Two-dimensional Be₂⁷⁺ at a bond length of 0.06, odd in z: a lower bound from the local energy, built term by term

An electron moves in the xz plane around two fixed nuclei on the z axis: A, of charge 4, at z = −0.03, and B, of charge 4, at z = 0.03. Its distances are a from A and b from B. E is the lowest level that is odd in z. In atomic units, without the constant Coulomb energy between A and B,
  H = −∇²/2 + V, with V = −4/a − 4/b.
A large variational calculation gives E ≈ −15.2730 (computed), and the continuum for this symmetry starts at 0. The task is to prove a lower bound without a basis set.

Use the elliptic coordinates λ = 50(a + b)/3 and μ = 50(a − b)/3, and let p = λ² − μ², so that λ ≥ 1, −1 ≤ μ ≤ 1 and V = −800λ/(3p). The lowest state is unique and has no nodes beyond those that its symmetry forces, so it is χ times a function of λ and μ that is even in μ, where χ = z. As ∇²χ = 0, ∇²(χf) = χΔf, where Δf = ∇²f + 2∇χ·∇f/χ. Then
  |∇λ|² = 10000(λ² − 1)/(9p), |∇μ|² = 10000(1 − μ²)/(9p), ∇λ·∇μ = 0, Δλ = 10000λ/(3p) − 20000/(9λp), Δμ = 20000/(9μp) − 10000μ/(3p).

The local energy of φ = χ exp(−S) is
  W = Hφ/φ = V + ΔS/2 − |∇S|²/2.
For any state ψ of this form, integration by parts gives ⟨ψ|H − W|ψ⟩ = ∫|∇ψ − ψ∇φ/φ|²/2 ≥ 0, so E ≥ inf W (Barta's inequality). Here S must be finite inside the region. It may have cusps, but no kink across a line, which would add a delta function to W. W is concave in the coefficients of S, so optimizing them is a convex problem with one constraint for each configuration, and only a few constraints are active. Adding a multiple of f to S changes W at the rate Δf/2 − ∇S·∇f. It can raise the best bound by at most its coefficient times the sum of these rates, weighted by the active constraints' Lagrange multipliers. Limits are for ε → 0⁺. Where W diverges, the constraint is that its leading coefficient is not negative, and the rates are those of that coefficient. The rates use the printed coefficients. Multipliers and optimized values are only computed. The multipliers add up to 1, apart from those where W diverges, and negligible ones are left out. “Proved” means that W ≥ the bound, with its denominators cleared, was verified rigorously for all configurations by Bernstein subdivision. Proved bounds are rounded down, and the gaps and their percentages come from the bounds and E as printed.

Start with S = αλ, for which
  W = −10000α/(9λp) − 5000α²(λ² − 1)/(9p) + 200(25α − 4)λ/(3p).
With α = 0.48, E ≥ −128 is proved, which leaves a gap of 110 to the computed E.
At the optimum, the active constraints are:
  (1) λ = 1/ε + 1, μ = 0 (far away, in the midplane): W → −5000α²/9, multiplier 1
  (2) λ = 1 + ε, μ = 1 (at B): εW → 2500α/9 − 400/3, multiplier 1.9

Each new term comes from a scan of simple ones, with constants sized from the variational wave function. Every candidate in turn is added, with all the coefficients roughly optimized, and one is picked by how much of the gap it closes, with a penalty for a long Δf. The other candidates shown are sampled afterwards, favouring those that gain, but leaving out any that beat it or nearly tie. Pairs of the candidates shown are tried too, though some may be skipped. A pair is kept only if it looks clearly better than those tried that include the term picked and have no tiny coefficient. The search also tries dropping a term that it added earlier, or changing any constant in it. These tries are reported only when they are adopted.

Round 1. About 35 candidates are tried for a term βf, including these:
  f = ln(30 + λ + μ) + ln(30 + λ − μ).
  f = λμ², Δf = 10000(6λ − 2μ²/λ − 5λμ²)/(9p).
  f = ln(λ), Δf = 10000(2 − 1/λ²)/(9p).
  f = μ²/(3 + λ), Δf = (20000(3 − 4μ²)/(3 + λ) + 20000μ²/(λ(3 + λ)²) − 30000λμ²/(3 + λ)² + 20000μ²(λ² − 1)/(3 + λ)³)/(9p).
  f = μ², Δf = 20000(3 − 4μ²)/(9p).
With all the coefficients optimized again:
  f | rates at (1), (2) | weighted sum | best β | bound
  ln(30 + λ + μ) + ln(30 + λ − μ) | 0, 19 | 36 | 12 | −38
  λμ² | 0, −280 | −530 | −0.029 | −113
  ln(λ) | 0, 280 | 530 | 0.33 | −17
  μ²/(3 + λ) | 0, −160 | −300 | −0.089 | −103
  μ² | 0, −560 | −1100 | −0.023 | −104
Keep ln(λ), so that S = αλ + β ln(λ).
With β = 0.33 and α = 0.15, E ≥ −17 is proved, which leaves a gap of 1.7.
At the optimum, the active constraints are:
  (1) λ = 8.2, μ = 1 (on the axis, 0.22 from B): multiplier 1
  (2) λ = 1 + ε, μ = 1 (at B): εW → 2500α/9 + 2500β/9 − 400/3, multiplier 0.034
Constraint (1) lies on μ = 1, where
  W = −5000β/(9λ²) − 10000β/(9λ²(λ² − 1)) − 10000α/(9λ(λ² − 1)) + 5000β/(3(λ² − 1)) + 200(25α − 4)λ/(3(λ² − 1)) − 5000(β/λ + α)²/9.

Round 2. About 30 candidates are tried for a term γf, including these:
  f = 1/λ, Δf = −10000/(9λp).
  f = ln(200 + λ² − μ²), Δf = (40000(λ² − μ² − λ⁴ + μ⁴)/(200 + λ² − μ²)² − 40000(3 − 2λ² − 2μ²)/(200 + λ² − μ²))/(9p).
  f = μ².
  f = 1/(4 + μ) + 1/(4 − μ), Δf = 160000(21μ² − 16)/(3(λ² − μ²)(μ² − 16)³).
  f = μ²/(30 + λ), Δf = (20000(3 − 4μ²)/(30 + λ) + 20000μ²/(λ(30 + λ)²) − 30000λμ²/(30 + λ)² + 20000μ²(λ² − 1)/(30 + λ)³)/(9p).
  f = μ⁴/λ², Δf = 20000(10μ²/λ² − μ⁴/λ⁴ − 12μ⁴/λ²)/(9p).
With all the coefficients optimized again:
  f | rates at (1), (2) | weighted sum | best γ | bound
  1/λ | 2.1, −280 | −7.4 | −0.29 | −15.46
  ln(200 + λ² − μ²) | 1.7, 5.6 | 1.9 | 0.76 | −15.91
  μ² | −17, −560 | −36 | −0.0038 | −16.85
  1/(4 + μ) + 1/(4 − μ) | −0.60, −20 | −1.3 | −0.11 | −16.85
  μ²/(30 + λ) | −0.41, −18 | −1.0 | −0.12 | −16.86
  μ⁴/λ² | 0.26, −1700 | −58 | −0.0015 | −16.91
Keep 1/λ, so that S = αλ + β ln(λ) + γ/λ.
With γ = −0.3, β = 0.073 and α = 0.1661, E ≥ −15.465 is proved, which leaves a gap of 0.19.
At the optimum, the active constraints are:
  (1) λ = 9.8, μ = 1 (on the axis, 0.26 from B): multiplier 0.97
  (2) λ = 1.7, μ = 1 (on the axis, 0.021 from B): multiplier 0.03

Round 3. About 30 candidates are tried for a term δf, including these:
  f = μ⁴/λ².
  f = ln(50 + λ²), Δf = (20000(4λ² − 3)/(50 + λ²) + 40000(λ² − λ⁴)/(50 + λ²)²)/(9p).
  f = μ²/(30 + λ).
  f = μ².
  f = ln(2 + μ²), Δf = (20000(3 − 4μ²)/(2 + μ²) + 40000(μ⁴ − μ²)/(2 + μ²)²)/(9p).
  f = ln(500 + λ² − μ²), Δf = (40000(λ² − μ² − λ⁴ + μ⁴)/(500 + λ² − μ²)² − 40000(3 − 2λ² − 2μ²)/(500 + λ² − μ²))/(9p).
  f = ln(500 + λ²), Δf = (20000(4λ² − 3)/(500 + λ²) + 40000(λ² − λ⁴)/(500 + λ²)²)/(9p).
With all the coefficients optimized again:
  f | rates at (1), (2) | weighted sum | best δ | bound
  μ⁴/λ² | 0.17, −340 | −10 | −0.0042 | −15.427
  ln(50 + λ²) | −5.8, 71 | −3.5 | −0.0091 | −15.433
  μ²/(30 + λ) | −0.26, −19 | −0.82 | −0.11 | −15.372
  μ² | −12, −590 | −29 | −0.0035 | −15.362
  ln(2 + μ²) | −3.9, −200 | −9.8 | −0.0076 | −15.388
  ln(500 + λ² − μ²) | 0.44, 8.8 | 0.69 | 0.11 | −15.406
  ln(500 + λ²) | 0.42, 7.6 | 0.64 | 0.11 | −15.412
Keep μ², so that S = αλ + β ln(λ) + γ/λ + δμ².
With δ = −0.00345, γ = −0.29, β = 0.07 and α = 0.1653, E ≥ −15.363 is proved, which leaves a gap of 0.090.
At the optimum, the active constraints are:
  (1) λ = 9.8, μ = 0.87 (0.27 from B): multiplier 0.961
  (2) λ = 1.8, μ = 0.87 (0.028 from B): multiplier 0.03
  (3) λ = 1.8, μ = 0.84 (0.029 from B): multiplier 0.009

Round 4. About 30 candidates are tried for a term ηf, including these:
  f = ln(1.3 + μ) + ln(1.3 − μ), Δf = −2000000(507 − 776μ² + 200μ⁴)/(9(100μ² − 169)²(λ² − μ²)).
  f = λ/(10 + λ), Δf = −100000(20 − 30λ² − λ³)/(9λ(10 + λ)³(λ² − μ²)).
  f = ln(2 + μ) + ln(2 − μ), Δf = −20000(12 − 17μ² + 2μ⁴)/(9(λ² − μ²)(μ² − 4)²).
  f = ln(500 + λ²).
With all the coefficients optimized again:
  f | rates at (1), (2), (3) | weighted sum | best η | bound
  ln(1.3 + μ) + ln(1.3 − μ) | −4.6, −180, −270 | −12 | no gain (meaning under about 1% of what is left to gain)
  λ/(10 + λ) | −2.05, 41.7, 40.8 | −0.35 | −0.17 | −15.301
  ln(2 + μ) + ln(2 − μ) | −0.32, −12, −41 | −1.0 | no gain
  ln(500 + λ²) | 0.46, 6.7, 6.6 | 0.70 | 0.10 | −15.317
Keep λ/(10 + λ), so that S = αλ + β ln(λ) + γ/λ + δμ² + ηλ/(10 + λ).
With η = −0.17, δ = −0.00344, γ = −0.22, β = 0.1172 and α = 0.16495, E ≥ −15.302 is proved, which leaves a gap of 0.029.
At the optimum, the active constraints are:
  (1) λ = 6.3, μ = 0.87 (0.16 from B): multiplier 0.559
  (2) λ = 20, μ = 0.92 (0.57 from B): multiplier 0.43
  (3) λ = 1.4, μ = 0.87 (0.016 from B): multiplier 0.008
  (4) λ = 1.4, μ = 0.84 (0.017 from B): multiplier 0.003

Round 5. About 20 candidates are tried for a term ζf, including these:
  f = ln(50 + λ² − μ²), Δf = (40000(λ² − μ² − λ⁴ + μ⁴)/(50 + λ² − μ²)² − 40000(3 − 2λ² − 2μ²)/(50 + λ² − μ²))/(9p).
  f = ln(50 + λ²).
  f = μ⁶, Δf = 20000(7μ⁴ − 8μ⁶)/(3p).
  f = μ⁴/λ².
With all the coefficients optimized again:
  f | rates at (1), (2), (3), (4) | weighted sum | best ζ | bound
  ln(50 + λ² − μ²) | 10, −11, 69, 63 | 1.6 | 0.0093 | −15.2930
  ln(50 + λ²) | 10, −11, 68, 65 | 1.6 | 0.010 | −15.2918
  μ⁶ | 46, 1.4, 1500, 1800 | 44 | no gain
  μ⁴/λ² | 1.4, 0.033, 320, 480 | 4.8 | no gain
Keep ln(50 + λ²), so that S = αλ + β ln(λ) + γ/λ + δμ² + ηλ/(10 + λ) + ζ ln(50 + λ²).
With ζ = 0.01, η = −0.26, δ = −0.00344, γ = −0.202, β = 0.1381 and α = 0.1638, E ≥ −15.2925 is proved, which leaves a gap of 0.020.

In all, S = 0.1638λ + 0.1381 ln(λ) − 0.202/λ − 0.00344μ² − 0.26λ/(10 + λ) + 0.01 ln(50 + λ²)
gives E ≥ −15.2925. The gap is 0.017% of the first one, and 0.13% of the binding energy. Optimized, all the terms give −15.2918, and leaving out one that was added earlier would give:
  without ln(λ): −15.455
  without 1/λ: −15.50
  without μ²: −15.385
  without λ/(10 + λ): −15.337